Magnetization curves of an Ising model on the ABC-stacked triangular lattice, with J₁, J₂, J₃ and J₅

The infinite ABC-stacked triangular lattice consists of the integer points (x, y, z) with x − y ≡ z mod 3, with metric R² = x² + xy + y² + 4z². Each site has a spin σ = ±1, and H = Σ J σᵢσⱼ, counting each pair once, with couplings labelled by symmetry class.

class | R² | example | pairs per site
1 | 3 | (0,0,0) to (1,1,0) | 3
2 | 5 | (0,0,0) to (1,0,1) | 3
3 | 8 | (0,0,0) to (0,2,1) | 3
5 | 11 | (0,0,0) to (2,1,1) | 6

Bound the least energy per site E₀ at each magnetization M from 0 to 1/2, for (J₁, J₂, J₃, J₅) = (10, 6, 4, 1).

With spatial averages M = ⟨σ⟩ and C = ⟨σᵢσⱼ⟩, the energy per site is E = 3J₁C₁ + 3J₂C₂ + 3J₃C₃ + 6J₅C₅. An inequality that holds in every state of a small cluster can be averaged over all the cluster's symmetry images. That makes it a linear constraint on these moments in any configuration, periodic or not. Below, a, b, c, … are the values on a cluster's sites, in order, and brackets give the classes of their pairs. Coexisting domains of two structures attain the chord between their points (M, E). Kanamori's method proves a chord to be E₀ by writing E minus the chord as a sum of nonnegative terms.

For (10, 6, 4, 1), E = 30C₁ + 18C₂ + 12C₃ + 6C₅. A search of periodic cells suggests these structures, with moments (M, C₁, C₂, C₃, C₅):
I: σ = −1 only where x + z ≡ 0 mod 2 (2-site cell); (0, −1/3, 1/3, −1, 1/3); E = −14
II: σ = −1 only where y + 4z ≡ 0, 2, 5 mod 8 (8-site cell); (1/4, −1/3, 1/6, −1/6, 0); E = −9
III: σ = −1 only where y ≡ 0 mod 3 (3-site cell); (1/3, −1/3, 1/9, 1/9, 1/9); E = −6
IV: σ = −1 only where y + 4z ≡ 0, 3 mod 8 (8-site cell); (1/2, 0, 1/3, 0, 1/6); E = 7

On the equilateral triangle a (2,−1,0), b (0,0,0), c (1,1,0) [all pairs in class 1], ⟨(a+b+c)²⟩ = 3 + 6C₁ ≥ 1, as the sum is odd, so L₁ = 1 + 3C₁ ≥ 0.
On the octahedron a (0,0,0), b (1,1,0), c (−1,2,0), d (1,0,1), e (−1,1,1), f (0,2,1) [ab, ac, bc, de, df, ef in class 1; ad, ae, bd, bf, ce, cf in 2; af, be, cd in 3], ⟨(a+b+c+d+e+f−1)²⟩ = 7 − 12M + 12C₁ + 12C₂ + 6C₃ ≥ 1, so L₂ = 1 − 2M + 2C₁ + 2C₂ + C₃ ≥ 0.
On a (2,−1,0), b (0,0,0), c (−2,1,0), d (1,1,0), e (−1,2,0), f (0,3,0), g (0,−1,1), k (1,0,1), l (−1,1,1), m (2,1,1), o (0,2,1), p (−2,3,1), add these lines, whose means follow the arrows:
  −2(a + c + f + g + m + p) − 3(b + d + e + k + l + o) → −30M
  4(ab + ad + bc + bd + be + ce + de + df + ef + gk + gl + kl + km + ko + lo + lp + mo + op) → 72C₁
  3(bk + bl + dk + do + el + eo) + 2(ak + bg + cl + dm + ep + fo) → 30C₂
  5(bo + dl + ek) + 2(ag + am + cg + cp + fm + fp) → 27C₃
  2(al + ao + bm + bp + ck + co + dg + dp + eg + em + fk + fl) → 24C₅
Over 2¹² states the least sum is −33, so L₃ = 11 − 10M + 24C₁ + 10C₂ + 9C₃ + 8C₅ ≥ 0.
On a (2,−1,0), b (0,0,0), c (3,0,0), d (1,1,0), e (−1,2,0), f (2,2,0), g (0,3,0), k (2,−2,1), l (0,−1,1), m (3,−1,1), o (1,0,1), p (−1,1,1), r (2,1,1), s (0,2,1), add:
  −(a + b + c + e + f + g + k + l + m + p + r + s) − 2(d + o) → −16M
  2(cf + eg + km + lp) + ab + ad + bd + cd + de + df + dg + ko + lo + mo + op + or + os + rs → 22C₁
  2do + ao + bo + dr + ds → 6C₂
  al + ar + bk + bs + co + dm + dp + eo + fs + gr → 10C₃
  ap + as + bm + br + cs + dk + dl + er + fo + go → 10C₅
Over 2¹⁴ states the least sum is −12, so L₄ = 6 − 8M + 11C₁ + 3C₂ + 5C₃ + 5C₅ ≥ 0.
On a cluster of 19 sites, optimized weights (not listed), checked on all 2¹⁹ states, give L₅ = 66 − 92M + 132C₁ + 63C₂ + 51C₃ + 48C₅ ≥ 0.
Chord I–II is not proved: E − (20M − 1474/103) = (76/103)L₁ + (564/103)L₂ + (42/103)L₃ + (18/103)L₄ + (4/103)L₅ ≥ 0 falls 32/103 short, at moments (16/103, −1/3, 31/309, −23/103, −17/309) for which no structure was found.
On the tetrahedron a (0,0,0), b (1,0,1), c (2,1,1), d (0,2,1) [bc, bd, cd in 1; ab in 2; ad in 3; ac in 5], ⟨(a+b+c+d−1)²⟩ = 5 − 8M + 6C₁ + 2C₂ + 2C₃ + 2C₅ ≥ 1, so L₆ = 2 − 4M + 3C₁ + C₂ + C₃ + C₅ ≥ 0.
Chord II–III is exact, as E − (36M − 18) = 6L₂ + 6L₆ ≥ 0.
On (0,0,0), (1,1,0) [in class 1], L₇ = ⟨(1−a)(1−b)⟩ = 1 − 2M + C₁ ≥ 0.
On a (2,−1,0), b (0,0,0), c (1,1,0), d (2,1,1), e (0,2,1) [ab, ac, bc, de in 1; cd, ce in 2; ad, be in 3; ae, bd in 5], ⟨(a+b+c+d+e−2)²⟩ = 9 − 20M + 8C₁ + 4C₂ + 4C₃ + 4C₅ ≥ 1, so L₈ = 2 − 5M + 2C₁ + C₂ + C₃ + C₅ ≥ 0.
On the sites of L₂, ⟨(a+b+c+d+e+f−3)²⟩ = 15 − 36M + 12C₁ + 12C₂ + 6C₃ ≥ 1, so L₉ = 7 − 18M + 6C₁ + 6C₂ + 3C₃ ≥ 0.
Chord III–IV is exact, as E − (78M − 32) = 6L₇ + 6L₈ + 2L₉ ≥ 0.

So in a field, with energy E − hM, M = 1/3 for 36 < h < 78. This leaves out the structures next to an unproved chord. A linear program at fixed M also bounds E₀, starting from the range that the one-site moment leaves each term alone (Fréchet's inequalities). The table gives its bound at the M of I, II, III and IV as larger clusters are admitted, and the worst gap there, relative to the 14 by which I beats a random arrangement with the same M, which has E = 0.

M | 0 | 1/4 | 1/3 | 1/2 | gap
each term alone (Fréchet) | −66 | −33 | −22 | 0 | 371%
plus L on ≤ 3 sites | −46 | −28 | −22 | 0 | 229%
plus L on ≤ 4 sites | −34 | −19 | −14 | 0 | 143%
plus L on ≤ 5 sites | −34 | −19 | −14 | 3 | 143%
plus L on ≤ 6 sites | −18 | −9 | −6 | 7 | 29%
plus L on ≤ 12 sites | −14 | −9 | −6 | 7 | 0
plus L on ≤ 14 sites | −14 | −9 | −6 | 7 | 0
plus L on ≤ 19 sites | −14 | −9 | −6 | 7 | 0

The searches whose results were kept took 3 s.